A particle in a wavy disc with the harmonics 2, 5 and 6

A hard wall follows (ρ cos t, ρ sin t), with ρ = 1 + 0.15 cos 2t + 0.05 cos 5t + 0.02 cos 6t. Bound the lowest eigenvalue λ of the continuum −∇² inside.

Bounds, including those on the sums u and v, are rounded outwards (lower ones down, upper ones up). Percentages come from the printed bounds.

The area is 1.0127π, so Faber–Krahn gives λ ≥ 5.710. In polar coordinates, these two sums solve −∇²ψ = k²ψ exactly, for k = 2.41 and 2.51:

u = J₀(2.41r) − 0.03 J₁(2.41r) cos θ + 0.45 J₂(2.41r) cos 2θ − 0.13 J₃(2.41r) cos 3θ − 0.54 J₄(2.41r) cos 4θ + 4.5 J₅(2.41r) cos 5θ + 6.4 J₆(2.41r) cos 6θ − 45 J₇(2.41r) cos 7θ
v = J₀(2.51r) + 0.04 J₁(2.51r) cos θ + 0.45 J₂(2.51r) cos 2θ − 0.2 J₃(2.51r) cos 3θ − 0.32 J₄(2.51r) cos 4θ + 4.2 J₅(2.51r) cos 5θ + 4.8 J₆(2.51r) cos 6θ − 36 J₇(2.51r) cos 7θ

Along the part of the wall that symmetry doesn't repeat, with each term rounded to three decimals and left out if that gives zero:

t | r | u on the wall | v on the wall
0° | 1.220 | −0.239 − 0.011 + 0.218 − 0.039 − 0.067 + 0.178 + 0.065 − 0.101 = 0.004 | −0.280 + 0.013 + 0.219 − 0.064 − 0.045 + 0.197 + 0.061 − 0.105 = −0.004
15° | 1.143 | −0.166 − 0.012 + 0.185 − 0.024 − 0.027 + 0.035 + 0.017 = 0.008 | −0.212 + 0.015 + 0.188 − 0.040 − 0.018 + 0.039 + 0.018 = −0.010
30° | 1.012 | −0.017 − 0.013 + 0.098 + 0.018 − 0.068 − 0.024 + 0.026 = 0.020 | −0.068 + 0.017 + 0.102 + 0.012 − 0.076 − 0.022 + 0.027 = −0.008
45° | 0.965 | 0.042 − 0.011 + 0.017 + 0.031 − 0.045 − 0.015 = 0.019 | −0.009 + 0.015 + 0.029 + 0.021 − 0.050 − 0.016 = −0.010
60° | 0.970 | 0.035 − 0.008 − 0.095 + 0.024 + 0.016 + 0.032 + 0.019 − 0.011 = 0.012 | −0.015 + 0.010 − 0.098 + 0.041 + 0.011 + 0.036 + 0.018 − 0.012 = −0.009
75° | 0.918 | 0.103 − 0.004 − 0.155 + 0.015 − 0.013 + 0.049 + 0.015 = 0.010 | 0.053 + 0.006 − 0.162 + 0.026 − 0.009 + 0.055 + 0.016 = −0.015
90° | 0.830 | 0.224 − 0.159 − 0.018 − 0.008 = 0.039 | 0.176 − 0.167 − 0.013 − 0.007 = −0.011
105° | 0.822 | 0.235 + 0.004 − 0.136 − 0.012 − 0.009 − 0.029 − 0.007 = 0.046 | 0.188 − 0.006 − 0.143 − 0.020 − 0.006 − 0.033 − 0.007 = −0.027
120° | 0.920 | 0.101 + 0.008 − 0.090 − 0.021 + 0.013 − 0.026 + 0.014 + 0.008 = 0.007 | 0.051 − 0.011 − 0.094 − 0.036 + 0.009 − 0.029 + 0.013 + 0.008 = −0.089
135° | 1.035 | −0.046 + 0.011 − 0.020 + 0.040 + 0.062 + 0.024 = 0.071 | −0.096 − 0.013 − 0.033 + 0.027 + 0.069 + 0.026 = −0.020
150° | 1.098 | −0.119 + 0.012 + 0.104 + 0.024 + 0.098 − 0.037 − 0.044 = 0.038 | −0.167 − 0.015 + 0.107 + 0.016 + 0.109 − 0.035 − 0.046 = −0.031
165° | 1.117 | −0.139 + 0.013 + 0.183 + 0.023 − 0.025 − 0.031 − 0.015 = 0.009 | −0.186 − 0.016 + 0.186 + 0.039 − 0.017 − 0.035 − 0.015 = −0.044
180° | 1.120 | −0.142 + 0.013 + 0.211 + 0.033 − 0.051 − 0.123 + 0.041 + 0.058 = 0.040 | −0.190 − 0.016 + 0.215 + 0.055 − 0.035 − 0.137 + 0.039 + 0.060 = −0.009

A fine grid with a bound on the second derivative proves u ≥ 0.0040 and v ≤ −0.0031 on the whole wall. As v(0) = 1, a nodal domain of v lies inside, so λ ≤ 2.51² = 6.3001. If u were negative somewhere inside, that nodal domain would have the level 2.41², and so by Faber–Krahn an area of at least 0.9957π. For r ≤ 0.15, |Jₘ(x)| ≤ (x/2)ᵐ/m! gives u ≥ J₀(0.3615) − 0.013 > 0. The remaining area 0.9902π is too small. So u is positive, and by Barta λ ≥ 2.41² = 5.8081. Linear programs for the coefficients, which must leave a margin for the gaps in the grid, give:

highest order | lower | upper | gap/upper | time
0 | 3.88 | 8.82 | 56% | 0.2 s
1 | 4.21 | 8.41 | 50% | 0.3 s
2 | 5.33 | 6.74 | 21% | 0.3 s
4 | 5.37 | 6.63 | 19% | 0.5 s
7 | 5.87 | 6.25 | 6.1% | 0.5 s
11 | 5.97 | 6.15 | 2.9% | 0.7 s
17 | 6.030 | 6.084 | 0.89% | 1.2 s

The best lower bound, 6.030, beats Faber–Krahn by 5.6%.